Closing an energy window from both sides: one C=S bond and two lone pairs of sulfine with its S–O bond stretched to 2.55 Å

Sulfine (CH₂OS, SMILES C=S=O), with its S–O bond stretched from 1.46 to 2.55 Å. It lies in the xy plane. Bond lengths in Å: C–S 1.63. We keep 8 electrons in 8 localized RHF/6-31G* orbitals, and freeze the other 24. Filled in the mean field: 1 = σ(C–S), 2 = s(S), 3 = πz(C–S), 4 = p(S). Empty: 5 = πz*(C–S), 6 = σ*(C–S), 7 = outer sp(S), 8 = outer d(S). Outer orbitals lie beyond the valence shells.

H = Σ h_pq E_pq + ½ Σ (pq|rs)(E_pq E_rs − δ_qr E_ps), where E_pq = a_p†a_q + b_p†b_q, and a and b annihilate up and down electrons. Our bounds are for this finite model, defined by these rounded integrals, with h_pq = h_qp, (pq|rs) = (qp|rs) = (rs|pq) and all others zero. Repulsion integrals under 15 were replaced by their mean field. All energies are in millihartree.
h11 = −3920, h22 = −3553, h33 = −3094, h44 = −3105, h55 = −2783, h66 = −2856, h77 = −2071, h88 = −2568, h12 = −250, h16 = 189, h26 = 141, h27 = 111, h35 = 226, h47 = −444, h67 = −18
(11|11) = 695, (11|22) = 364, (11|33) = 455, (11|44) = 390, (11|55) = 457, (11|66) = 562, (11|77) = 322, (11|88) = 441, (22|22) = 557, (22|33) = 373, (22|44) = 450, (22|55) = 339, (22|66) = 396, (22|77) = 386, (22|88) = 528, (33|33) = 406, (33|44) = 355, (33|55) = 401, (33|66) = 417, (33|77) = 308, (33|88) = 425, (44|44) = 444, (44|55) = 323, (44|66) = 382, (44|77) = 363, (44|88) = 486, (55|55) = 455, (55|66) = 434, (55|77) = 289, (55|88) = 375, (66|66) = 515, (66|77) = 325, (66|88) = 436, (77|77) = 348, (77|88) = 396, (88|88) = 614
(13|13) = 51, (14|14) = 24, (15|15) = 21, (16|16) = 121, (23|23) = 48, (24|24) = 90, (25|25) = 43, (26|26) = 48, (27|27) = 37, (28|28) = 52, (34|34) = 16, (35|35) = 119, (36|36) = 24, (38|38) = 50, (46|46) = 21, (47|47) = 55, (48|48) = 74, (56|56) = 30, (58|58) = 34, (68|68) = 17, (78|78) = 25
(11|12) = 24, (11|16) = 53, (11|26) = −77, (11|35) = 43, (11|47) = 51, (22|16) = −79, (22|26) = 35, (22|27) = −38, (22|35) = −109, (22|47) = 103, (33|12) = 17, (33|26) = −38, (33|27) = −18, (33|47) = 48, (44|12) = 17, (44|16) = −61, (44|27) = −18, (44|35) = −69, (44|47) = 79, (55|16) = 56, (55|26) = −37, (55|27) = −16, (55|35) = 61, (55|47) = 38, (66|16) = 36, (66|26) = −43, (66|27) = −19, (66|35) = 21, (66|47) = 60, (77|16) = −39, (77|24) = −33, (77|27) = −21, (77|35) = −50, (77|38) = −20, (77|47) = 45, (77|58) = 17, (88|12) = 28, (88|16) = −85, (88|26) = −27, (88|27) = −35, (88|35) = −110, (88|47) = 109
(12|16) = −18, (12|26) = −20, (13|23) = 21, (13|25) = −21, (13|48) = 29, (13|56) = 34, (14|24) = 22, (14|38) = 22, (14|46) = −18, (15|36) = 18, (16|35) = 90, (16|47) = −30, (23|25) = −45, (23|36) = −16, (23|48) = 51, (23|78) = 26, (24|27) = 40, (24|38) = 55, (24|46) = −20, (24|58) = −46, (25|48) = −47, (25|78) = −25, (26|35) = −18, (27|38) = 24, (27|58) = −22, (28|34) = 26, (28|45) = −21, (28|68) = −18, (35|47) = −31, (36|48) = −20, (38|46) = −20, (38|58) = −40, (48|56) = 18, (48|78) = 38

We want a narrow window on the energy E of the lowest singlet. Is the lower bound or the trial state more at fault? The variational 2-RDM (two-electron reduced density matrix) lower bound, or bootstrap, is a semidefinite program. Its unknowns are the one- and two-body moments (expectation values), and it minimizes ⟨H⟩ under conditions that the true state meets. The moments that it finds, the minimizer, need not be those of any state. They can be taken real, and averaged over spin rotations and the changes of orbitals' signs that leave H unchanged. We start with the sum rules ⟨N⟩ = 8, ⟨E_pq N⟩ = 8⟨E_pq⟩ and ⟨S²⟩ = 0, and with ⟨O†O⟩ ≥ 0 for every O that removes two electrons (the P condition), adds two (Q) or moves one (G). At each step we try further conditions, going on to larger ones, up to a limit, if none gains much. We shortlist them by their results, and from that list keep the cheapest that gains at least half as much as the best. We then try some larger trial states, and take the smallest that would gain more than that condition did. As if full CI were out of reach, we allow at most 1499 coefficients.

For orbital 1, say, α1 = a1†a1, β1 = b1†b1, α1′ = 1 − α1, n1 = E11, m1 = 2 − n1, S1 is its spin, and s1 and d1 project on single and double occupation. A configuration lists the number of electrons in each orbital. The upper bound comes from a cheap configuration-interaction (CI) trial state, here CI in the configurations 22220000, 22022000, 12121100, 02220200, 21211001 and 22111010, at −16203.177. Its main configurations, with their weights rounded down, are 22220000 95.0%, 22022000 3.3%, 12121100 0.88%, 02220200 0.32%, 21211001 0.22%, 22111010 0.15%. We start from the minimizer's likeliest configuration, and add others, now and later, in order of their gains in perturbation theory. Numbers are computed in floating point unless they are called proved. Proved bounds are rounded outwards. Unproved energies and gains can be off by 1 in their last digit, as we round them so that they add up. Working uses the printed numbers, an expectation value given without working uses the unrounded moments, and a 0 may be a small number rounded.

Step 1. P, Q and G give −16238.075, which leaves a gap of 34.898. We show a few of the moments, rounded, in units of 10⁻⁴. We mostly pick ones that differ a lot from the trial state's, or that a test below depends on.
moment | meaning | trial state | minimizer
d8 | outer d(S) doubly occupied | 0 | 55
m4 | holes in p(S) | 38 | 205
n5 | electrons in πz*(C–S) | 791 | 1127
m4n8 | holes in p(S) times electrons in outer d(S) | 23 | 247
n6n8 | electrons in σ*(C–S) times electrons in outer d(S) | 0 | 232
S3·S8 | spin correlation of πz(C–S) and outer d(S) | 0 | −13
E84² | a pair from p(S) to outer d(S) | 0 | −879
Against the trial state, the minimizer changes the terms of H that move no electrons by +43.24. Among the others, it saves most on moving a pair from p(S) to outer d(S) (−6.50), then a pair from p(S) to outer sp(S) (−6.00), then two electrons from σ(C–S) and πz(C–S) to πz*(C–S) and σ*(C–S) (−5.95).
With K = n5 + n6 + n7 + n8 electrons excited, ⟨K(K − 1)⟩/⟨K⟩ would be 1 for double excitations alone. It is 1.00 in the trial state and 2.04 in the minimizer, whose excitations come in larger bunches.

Erdahl's T1 condition is ⟨O†O + OO†⟩ ≥ 0 for any sum O of products of three annihilators. The three-body terms cancel. T2 is like T1, but for products of a creator followed by two annihilators. The negative eigenvalues of the whole T1 matrix, over spin orbitals, add up to −4094 in those units, with most weight on products of the orbitals 358 (5%), 247 (4%), 138 (4%) and 148 (4%). Those of T2 add up to −21561, led by 5†38 (2%), 6†38 (2%), 8†47 (1%) and 6†18 (1%).

To find the numbered tests, we scan thousands of simple inequalities at the minimizer, and pick a few that it breaks, favouring short ones with a large estimated gain.

(1) The spin of outer d(S) can't pair fully with πz(C–S), p(S) and πz*(C–S) at once. They have spin j ≤ 3/2, and its product with a spin ½ is at least −(j + 1)/2. So S8·(S3 + S4 + S5) ≥ −(5/4) s8.
⟨(5/4) s8 + S3·S8 + S4·S8 + S5·S8⟩ = (5/4)(27) + (−13) + (−18) + (−22) = −19.25, which is impossible. The trial state gives 5.8. Mixing in 19.25/25.05 ≈ 77% of the trial state would repair it, so alone it can close at most that much of the gap.

(2) X = α4′ + α6 − α8 takes integer values, so X(X − 1) ≥ 0.
⟨½X(X − 1)⟩ = ⟨α8 + α4′α6 − α4′α8 − α6α8⟩ = 69 + 38 − 68 − 59 = −20, which is impossible. The trial state gives 1.4.

T2′ extends T2 by letting each of its two squares add its own single annihilators, on any of the same orbitals, to O. Braces limit O to some orbitals. Three sets in braces give the orbitals for each of O's three factors. We can ask that a few orbitals have a positive reduced density matrix, with only the electron numbers and spins that the other orbitals can complete. Its higher moments are new unknowns, shared with any other condition on those orbitals.
A condition's cost is its number of Lagrange multipliers: one for an equation or inequality, and r(r + 1)/2 for each spin block with r rows, which makes 6304 for P, Q and G. Its least eigenvalue is that of its matrix at the current minimizer, in the moments' units, with a row for each distinct product of operators. Its gain is the rise in the bound when we add it and solve again. A density matrix has a row for each allowed state. Higher moments are chosen to make the least eigenvalue as large as possible, even where kept conditions share them.
To search for good orbitals for a type of condition, we estimate the gains of many choices, solve with up to three of the most promising, and list the best. Other candidates may just take the orbitals of a numbered test. In all we solve with 10 conditions, and list 6.
condition | cost | least eigenvalue | gain
(1) alone | 1 | – | 0.281
(2) for every choice of orbitals | 168 | – | 0.286
T2′ on {1,3,6}†{8}{4,7,8} | 399 | −49 | 0.794
T2′ on {1,6,8} | 606 | −49 | 0.840
density matrix of {1,2,6,8} | 945 | −1.3 | 2.805
T1 on {3,8}{4,5,6}{1,2,3,7} | 1266 | −76 | 3.074
We keep the density matrix of {1,2,6,8}, and the gap falls to 32.093.

We can also lower the upper bound. The trial state has 9 coefficients, one for each spin-adapted configuration, and we try some with more.
trial state | coefficients | fall in energy
the same CI with 22200002 and 22200020 added | 11 | 4.098
the same CI with 22200002, 22200020, 21121100 and 22121000 added | 14 | 7.439
CI with a fixed number of electrons in each group of orbitals (2 in {1,6}, 2 in {2,7}, 2 in {3,5}, 2 in {4,8}) | 150 | 0.521
multireference CISD (up to two electrons moved from 22220000 or 22022000) | 261 | 17.949
We move to the same CI with 22200002 and 22200020 added, at −16207.275, and the gap falls to 27.995.

Step 2.
moment | meaning | trial state | minimizer
d6 | σ*(C–S) doubly occupied | 32 | 86
m3 | holes in πz(C–S) | 757 | 1043
n5 | electrons in πz*(C–S) | 779 | 1107
S3·S6 | spin correlation of πz(C–S) and σ*(C–S) | 21 | 53
E61E53 | electrons from σ(C–S) to σ*(C–S) and from πz(C–S) to πz*(C–S) | −1659 | −1965
⟨K(K − 1)⟩/⟨K⟩ is 1.89, against 1.00 in the trial state.

The negative eigenvalues of T1 add up to −3207, led by 247 (5%), 348 (5%), 138 (4%) and 257 (4%). Those of T2 add up to −16952, led by 5†38 (2%), 7†48 (1%), 3†27 (1%) and 5†48 (1%).

(3) The spin of πz(C–S) can couple to σ*(C–S) only while that holds one electron, and S3·S6 is −¾ in a singlet and ¼ in a triplet. So S3·S6 ≤ ¼ s6.
⟨¼ s6 − S3·S6⟩ = ¼(121) − 53 = −22.75, which is impossible. The trial state gives 0.7.

(4) The spin of σ*(C–S) can't pair fully with σ(C–S) and πz*(C–S) at once. They have spin j ≤ 1. So S6·(S1 + S5) ≥ −s6.
⟨s6 + S1·S6 + S5·S6⟩ = 121 + (−74) + (−73) = −26, which is impossible. The trial state gives 0.7.

We solve with 13 conditions, and list 9.
condition | cost | least eigenvalue | gain
(3) alone | 1 | – | 0.149
(4) alone | 1 | – | 0.137
(3) for every choice of orbitals | 56 | – | 0.199
T2′ on {3,6} | 81 | −42 | 0.122
density matrix of {3,7,8} | 105 | −2.9 | 0.409
(4) for every choice of orbitals | 168 | – | 0.187
T1 on {2,4,5,7} | 220 | −32 | 0.498
T1 on {3,8}{4,5,6}{1,2,3,7} | 1266 | −61 | 2.260
T1 on {4,8}{2,3,5,6}{1,2,3,5,6} | 1386 | −63 | 2.691
We keep T1 on {3,8}{4,5,6}{1,2,3,7}, and the gap falls to 25.735.

trial state | coefficients | fall in energy
CI with no singly occupied orbital (DOCI) | 70 | −12.311
multireference CISD (up to two electrons moved from 22220000 or 22022000) | 261 | 13.851
CISDT (up to three electrons moved from 22220000) | 569 | 12.722
CISDTQ (up to four electrons moved from 22220000) | 1195 | 14.653
We move to multireference CISD (up to two electrons moved from 22220000 or 22022000), at −16221.126, and the gap falls to 11.884.

Step 3.
moment | meaning | trial state | minimizer
d7 | outer sp(S) doubly occupied | 13 | 40
n5 | electrons in πz*(C–S) | 973 | 1142
m4n5 | holes in p(S) times electrons in πz*(C–S) | 50 | 242
S1·S5 | spin correlation of σ(C–S) and πz*(C–S) | 26 | 45
E72E83 | electrons from s(S) to outer sp(S) and from πz(C–S) to outer d(S) | −418 | −1002
Against the trial state, the minimizer changes the terms of H that move no electrons by +18.00. Among the others, it saves most on moving two electrons from s(S) and πz(C–S) to outer sp(S) and outer d(S) (−2.80), then two electrons from σ(C–S) and πz(C–S) to πz*(C–S) and σ*(C–S) (−2.71), then a pair from σ(C–S) to σ*(C–S) (−2.40).
⟨K(K − 1)⟩/⟨K⟩ is 1.66, against 1.03 in the trial state.

The negative eigenvalues of T1 add up to −1964, led by 456 (7%), 156 (5%), 247 (4%) and 237 (4%). Those of T2 add up to −10578, led by 2†45 (2%), 5†27 (2%), 5†38 (2%) and 3†45 (2%).

(5) W = S4·S7 − S7·S8 vanishes unless outer sp(S) has an unpaired electron. If only orbital 4 has one too, W ≥ −¾, and if only 8 has, W ≥ −¼. If both have, W is 0 in the quartet and ±½√3 in the doublets. So, rounding down, W ≥ −⅞ s7.
⟨⅞ s7 + S4·S7 − S7·S8⟩ = ⅞(17) + (−15) − 8 ≈ −8.1, which is impossible. The trial state gives 7. So alone it can close at most 8.1/15.1 ≈ 54% of the gap.

(6) The spin of πz*(C–S) can couple to σ(C–S) only while that holds one electron. So S1·S5 ≤ ¼ s1.
⟨¼ s1 − S1·S5⟩ = ¼(133) − 45 = −11.75, which is impossible. The trial state gives 4.8.

We solve with 12 conditions, and list 8.
condition | cost | least eigenvalue | gain
(5) alone | 1 | – | 0.037
(6) for every choice of orbitals | 56 | – | 0.070
(5) for every choice of orbitals | 336 | – | 0.042
T2′ on {3,7,8} | 606 | −11 | 0.181
T2 on {3,4,5,7}†{2,8}{4,7} | 664 | −25 | 0.495
density matrix of {1,3,5,6} | 945 | −0.67 | 1.221
T1 on {4,8}{2,3,5,6}{1,2,3,5,6} | 1386 | −38 | 1.011
T1 on {3,5,7,8}{2,3,4,5,7}{2,3,4,5,7} | 2226 | −44 | 2.057
We keep the density matrix of {1,3,5,6}, and the gap falls to 10.663.

trial state | coefficients | fall in energy
the same CI with 10222100, 02111210 and 11211101 added | 269 | 0.219
the same CI with 10222100, 02111210, 11211101, 12101120, 12101102, 01211201, 22101002 and 20211101 added | 278 | 0.422
multireference CISD (up to two electrons moved from 22220000, 22022000 or 12121100) | 560 | 0.490
CI with at most two singly occupied orbitals | 630 | −23.965
The condition gained more, so the trial state stays.

Step 4.
moment | meaning | trial state | minimizer
m2m4 | holes in s(S) times holes in p(S) | 28 | 191
m2n7 | holes in s(S) times electrons in outer sp(S) | 14 | 162
m4n5 | holes in p(S) times electrons in πz*(C–S) | 50 | 229
m4n7 | holes in p(S) times electrons in outer sp(S) | 63 | 166
E72E83 | electrons from s(S) to outer sp(S) and from πz(C–S) to outer d(S) | −418 | −1028
⟨K(K − 1)⟩/⟨K⟩ is 1.57, against 1.03 in the trial state.

The negative eigenvalues of T1 add up to −1747, led by 456 (6%), 247 (5%), 127 (4%) and 237 (4%). Those of T2 add up to −9177, led by 2†45 (2%), 5†27 (2%), 5†38 (2%) and 3†45 (2%).

(7) This tests the amplitude for moving a pair from s(S) to πz(C–S) with the T1 operators u = a2b2a7, v = a4b4a7 and w = a3b3a7, writing (u,v) for ⟨u†v + vu†⟩.
(u,u) = ⟨α2β2α7 + α2′β2′α7′⟩ = ⟨α7 + α2′β2′ − α2′α7 − β2′α7⟩ = 48 + 47 − 43 − 38 = 14
(v,v) = ⟨α4β4α7 + α4′β4′α7′⟩ = ⟨α7 + α4′β4′ − α4′α7 − β4′α7⟩ = 48 + 53 − 48 − 35 = 18
(w,w) = ⟨α3β3α7 + α3′β3′α7′⟩ = ⟨α7 + α3′β3′ − α3′α7 − β3′α7⟩ = 48 + 404 − 19 − 22 = 411
(u,v) = ⟨a4†b4†b2a2⟩ = 19
(u,w) = ⟨a3†b3†b2a2⟩ = 84
(v,w) = ⟨a4†b4†b3a3⟩ = −40
For O = 4u − 3v − w, (O,O) = 16(14) + 9(18) + 411 − 24(19) − 8(84) + 6(−40) = −571, which is impossible. The trial state gives 347.

We solve with 11 conditions, and list 7.
condition | cost | least eigenvalue | gain
density matrix of {2,7,8} | 105 | −0.65 | 0.266
T1 on {2,3,4,7} | 220 | −22 | 0.248
T1 on {7,8}{2,4,5,7}{2,4,5,7} | 451 | −23 | 0.669
T2′ on {2,7,8} | 606 | −8.4 | 0.186
density matrix of {2,3,4,7} | 945 | −0.77 | 1.068
T1 on {3,5,7,8}{2,3,4,5,7}{2,3,4,5,7} | 2226 | −44 | 2.273
T2 on {4,5,7,8}†{7,8}{2,3,4,5} | 2608 | −23 | 1.173
We keep T1 on {3,5,7,8}{2,3,4,5,7}{2,3,4,5,7}, and the gap falls to 8.390.

trial state | coefficients | fall in energy
the same CI with 10222100, 02111210 and 11211101 added | 269 | 0.219
the same CI with 10222100, 02111210, 11211101, 12101120, 12101102, 01211201, 22101002 and 20211101 added | 278 | 0.422
multireference CISD (up to two electrons moved from 22220000, 22022000 or 12121100) | 560 | 0.490
CISDTQ (up to four electrons moved from 22220000) | 1195 | 0.802
The condition gained more, so the trial state stays.

Step 5.
moment | meaning | trial state | minimizer
m4 | holes in p(S) | 100 | 172
n5 | electrons in πz*(C–S) | 973 | 1095
m4n5 | holes in p(S) times electrons in πz*(C–S) | 50 | 190
E61E53 | electrons from σ(C–S) to σ*(C–S) and from πz(C–S) to πz*(C–S) | −1854 | −2023
E72E83 | electrons from s(S) to outer sp(S) and from πz(C–S) to outer d(S) | −418 | −840
Against the trial state, the minimizer changes the terms of H that move no electrons by +14.23. Among the others, it saves most on moving two electrons from σ(C–S) and πz(C–S) to πz*(C–S) and σ*(C–S) (−2.93), then two electrons from s(S) and πz(C–S) to outer sp(S) and outer d(S) (−2.03), then two electrons from s(S) and p(S) to πz*(C–S) and outer d(S) (−1.73).
⟨K(K − 1)⟩/⟨K⟩ is 1.45, against 1.03 in the trial state.

The negative eigenvalues of T1 add up to −905, led by 456 (5%), 356 (5%), 257 (3%) and 238 (3%). Those of T2 add up to −5217, led by 6†27 (2%), 4†25 (1%), 3†35 (1%) and 5†48 (1%).

Doublet or quartet limits O to that spin.
We solve with 13 conditions, and list 8.
condition | cost | least eigenvalue | gain
density matrix of {2,4,6,7} | 945 | −0.50 | 0.609
T2 on {4,5,7,8}†{7,8}{2,3,4,5} | 2608 | −12 | 0.238
T2′ on {2,4,6,7} | 2928 | −13 | 0.179
T1 on {5,6,8}{1,2,4,5,6}{2,3,5,6,8} | 3332 | −23 | 0.364
T2 on {1,2,3,5,6}†{2,3,5,6}{2,3,5,6} | 3705 | −16 | 0.152
T1 on {2,3,4,5,6,7,8} | 6958 | −17 | 1.057
quartet T2 on {1,2,3,5,6,8}†{1,3,4,5,6,8}{2,3,4,5,6,8} | 8001 | −18 | 1.409
T1 on {2,3,5,8}{1,3,4,6,8}{2,3,5,6,7,8} | 8631 | −23 | 0.994
We keep T1 on {2,3,4,5,6,7,8}, and the gap falls to 7.333.

trial state | coefficients | fall in energy
the same CI with 10222100, 02111210 and 11211101 added | 269 | 0.219
the same CI with 10222100, 02111210, 11211101, 12101120, 12101102, 01211201, 22101002 and 20211101 added | 278 | 0.422
multireference CISD (up to two electrons moved from 22220000, 22022000 or 12121100) | 560 | 0.490
CISDTQ (up to four electrons moved from 22220000) | 1195 | 0.802
The condition gained more, so the trial state stays.

We stop here, at our limit of five steps.

These five additions cost 12340. Leaving out each addition in turn would lose 1.332, 0.184, 1.310, 0.000 and 1.057. So T1 on {3,5,7,8}{2,3,4,5,7}{2,3,4,5,7} could now be dropped. For comparison, with the last trial state, P, Q and G would leave 6.941 with all of T1 at a cost of 15792, or 1.130 with all of T2′ at a cost of 164856.

For the conditions that we kept, the Lagrange multipliers write H as a constant plus terms with nonnegative expectation values (a sum-of-squares certificate, too long to print). Rounding them and the trial state, checking in exact arithmetic and rounding the result outwards proves −16228.460 ≤ E ≤ −16221.125.
Evaluating the certificate in the trial state shows where the remaining gap is, rounded so as to add up: 0.417 in P, 0.349 in Q, 3.005 in G, 0.457 in the density matrix of {1,2,6,8}, 0.382 in T1 on {3,8}{4,5,6}{1,2,3,7}, 0.416 in the density matrix of {1,3,5,6} and 2.307 in T1 on {2,3,4,5,6,7,8}. The other condition has under 0.001. Full CI, which is affordable here, gives −16221.960, so 0.834 of the gap is the trial state's own error.